Choosing moments to bound the energy of a pentagonal pyramid in the attractive Hubbard model

The six sites have one orbital each, and the 10 bonds are 1–2–3–4–5–6, 1–5, 1–6, 2–6, 3–6 and 4–6. The Hamiltonian is H = −t Σ hᵢⱼ + U Σ nᵢ↑nᵢ↓, where hᵢⱼ = Σσ (c†ᵢσ cⱼσ + h.c.) hops along a bond. Here t = 1 and U = −4, so energies are in units of t.

E₀ is the lowest energy of this finite lattice model with four electrons. Which of nine families of constraints raise a lower bound on it most cheaply?

Bounds are rounded outwards (lower ones down, upper ones up). Unless stated otherwise, gaps and percentages come from the printed numbers.

The one-electron levels are −3.4495, −0.6180 (twice), 1.4495 and 1.6180 (twice), so four free electrons leave an open shell, with two in the two orbitals at −0.6180, at a total of −8.14. With the interaction, the best determinant found gives E₀ ≤ −11.7589, and a numerical eigenvector of spin 0 over 225 determinants gives E₀ ≤ −12.6860. Their difference, 0.9271, serves as the correlation energy.

A ground state makes the matrix ⟨A†B⟩ positive semidefinite for A, B in any list of operators, and has ⟨A†(Σnᵢ − 4)⟩ = 0, so the least ⟨H⟩ under these conditions is a lower bound. The first list has 1, cᵢσ, nᵢ, nᵢ↑nᵢ↓, cᵢ↑cᵢ↓, the spins Sᵢ and their adjoints. Averaging over spin rotations and the 10 permutations of the sites that preserve H leaves 23 unknown moments, and the bound is −16.1351, which up to rounding is the free value plus U for two pairs. No state has the optimal moments found. They make site 6 empty, single and double with probabilities p₀ = 0.704, p₁ = 0.000 and p₂ = 0.296, for which Cauchy–Schwarz limits √(⟨h₁₆⟩² + ⟨h₂₆⟩² + ⟨h₃₆⟩² + ⟨h₄₆⟩² + ⟨h₅₆⟩²) to √(8p₁)(√p₀ + √p₂) = 0.00, yet they have √(0.816² + 0.816² + 0.816² + 0.816² + 0.816²) = 1.82.

At site 1 the equations of motion are
  [c₁↑, H] = −c₂↑ − c₅↑ − c₆↑ − 4n₁↓c₁↑,
  [n₁↓c₁↑, H] = −4n₁↓c₁↑ − (n₁↓c₂↑ − S⁻₁c₂↓ + c†₂↓c₁↑c₁↓) − (n₁↓c₅↑ − S⁻₁c₅↓ + c†₅↓c₁↑c₁↓) − (n₁↓c₆↑ − S⁻₁c₆↓ + c†₆↓c₁↑c₁↓).
They suggest some of these nine candidates, each taken together with adjoints, spin-rotated images and i ↔ j:
- Hubbard operators: nᵢ↓cᵢ↑ on the 6 sites
- bond hops: c†ᵢσ cⱼσ′ on the 10 bonds
- spin-dressed electrons: Sᶻᵢcⱼ↑ + S⁻ᵢcⱼ↓ on the 10 bonds
- charge-dressed electrons: nᵢcⱼ↑ on the 10 bonds
- pair-dressed holes: c†ⱼ↓cᵢ↑cᵢ↓ on the 10 bonds
- spin twists: Sᵢ×Sⱼ on the 10 bonds
- distant pair dressings: c†ₖ↓cᵢ↑cᵢ↓ on the 5 pairs i, k two bonds apart
- four-site density matrices: ρ ⪰ 0 on the 15 connected sets of four
- stationarity conditions: ⟨[H, A†B]⟩ = 0, true of any eigenstate, for A and B of the form cᵢ↑ or nᵢ↓cᵢ↑

Each round tries every candidate left. The table gives the share of the remaining gap that it closes, and in brackets the moments that it adds. Of those that close at least 2% and a third of the round's largest share, the best per added moment is kept. A row ends when its family is kept. We stop after three rounds. Figures for sets whose bounds aren't printed use unrounded values.

candidate | round 1 | round 2 | round 3
Hubbard operators | 83% (7)
bond hops | 74% (35) | 0% (32) | 44% (0)
spin-dressed electrons | 54% (34) | 8% (34) | 73% (0)
charge-dressed electrons | 19% (33) | 29% (33) | 66% (0)
pair-dressed holes | 0% (31) | 11% (36) | 14% (0)
spin twists | 0% (6) | 0% (6) | 6% (0)
distant pair dressings | 0% (11) | 19% (14) | 1% (0)
four-site density matrices | 91% (1167) | 99% (1160)
stationarity conditions | 0% (6) | <0.1% (5) | 4% (0)

round | added | moments | largest block | seconds for the kept set | E₀ ≥ | gap/correlation energy
1 | Hubbard operators | 30 | 8 | 0.02 | −13.2575 | 62%
2 | four-site density matrices | 1190 | 20 | 3.2 | −12.6945 | 0.92%
3 | spin-dressed electrons | 1190 | 20 | 4.1 | −12.6883 | 0.25%

The distant pair dressings work together with the Hubbard operators: they raise the bound by under 0.001 in round 1, but by 0.107 in round 2. Once the Hubbard operators are in, the gain from four-site density matrices falls from 3.151 to 0.5630. Leaving one family out of the final set multiplies its gap by 117 (Hubbard operators), 234 (four-site density matrices) and 3.7 (spin-dressed electrons).

Here are some uncertified moments of the optima found, beside the symmetry-averaged trial state's. Spin correlations are left out where the energy needn't fix them yet.

moment | round 1 | round 2 | round 3 | trial state
⟨n₁⟩ | 0.686 | 0.690 | 0.689 | 0.689
⟨n₆⟩ | 0.571 | 0.552 | 0.554 | 0.554
⟨n₁↑n₁↓⟩ | 0.257 | 0.248 | 0.248 | 0.248
⟨n₆↑n₆↓⟩ | 0.141 | 0.135 | 0.136 | 0.136
⟨h₁₂⟩ | 0.756 | 0.714 | 0.711 | 0.712
⟨h₁₆⟩ | 0.755 | 0.723 | 0.724 | 0.724
⟨S₁·S₂⟩ | – | −0.042 | −0.041 | −0.041
⟨S₁·S₆⟩ | – | −0.042 | −0.042 | −0.042

The mean occupations per one-electron orbital, each rounded on its own, are:

level | round 1 | round 2 | round 3 | trial state
−3.4495 | 1.935 | 1.881 | 1.883 | 1.880
−0.6180 | 0.942 | 0.920 | 0.916 | 0.919
1.4495 | 0.050 | 0.062 | 0.063 | 0.062
1.6180 | 0.066 | 0.109 | 0.111 | 0.109

With the multipliers checked in interval arithmetic, the families kept give −12.6883 ≤ E₀ ≤ −12.6860. For other values of U, here is the bracket with the first list and Hubbard operators, and the share of it that one more family closes.

U | −8 | −2 | 1 | 2 | 4 | 8 | 16
E₀ ≤ | −18.887 | −10.155 | −7.702 | −7.336 | −6.772 | −6.095 | −5.504
E₀ ≥ | −19.484 | −10.553 | −7.954 | −7.794 | −7.527 | −7.164 | −6.814
bond hops | 0.1% | 0% | 24% | 20% | 16% | 12% | 11%
spin-dressed electrons | 7% | 13% | 79% | 76% | 72% | 68% | 66%
charge-dressed electrons | 41% | 24% | 20% | 21% | 22% | 25% | 30%
pair-dressed holes | 14% | 10% | 16% | 14% | 13% | 12% | 9%
spin twists | 0% | 0% | 0% | 0% | 0% | 0% | 0%
distant pair dressings | 11% | 21% | 36% | 32% | 27% | 19% | 11%
four-site density matrices | 98% | 99% | 99% | 99% | 98% | 98% | 99%
stationarity conditions | 0.3% | <0.1% | 0.1% | 1% | 3% | 5% | 7%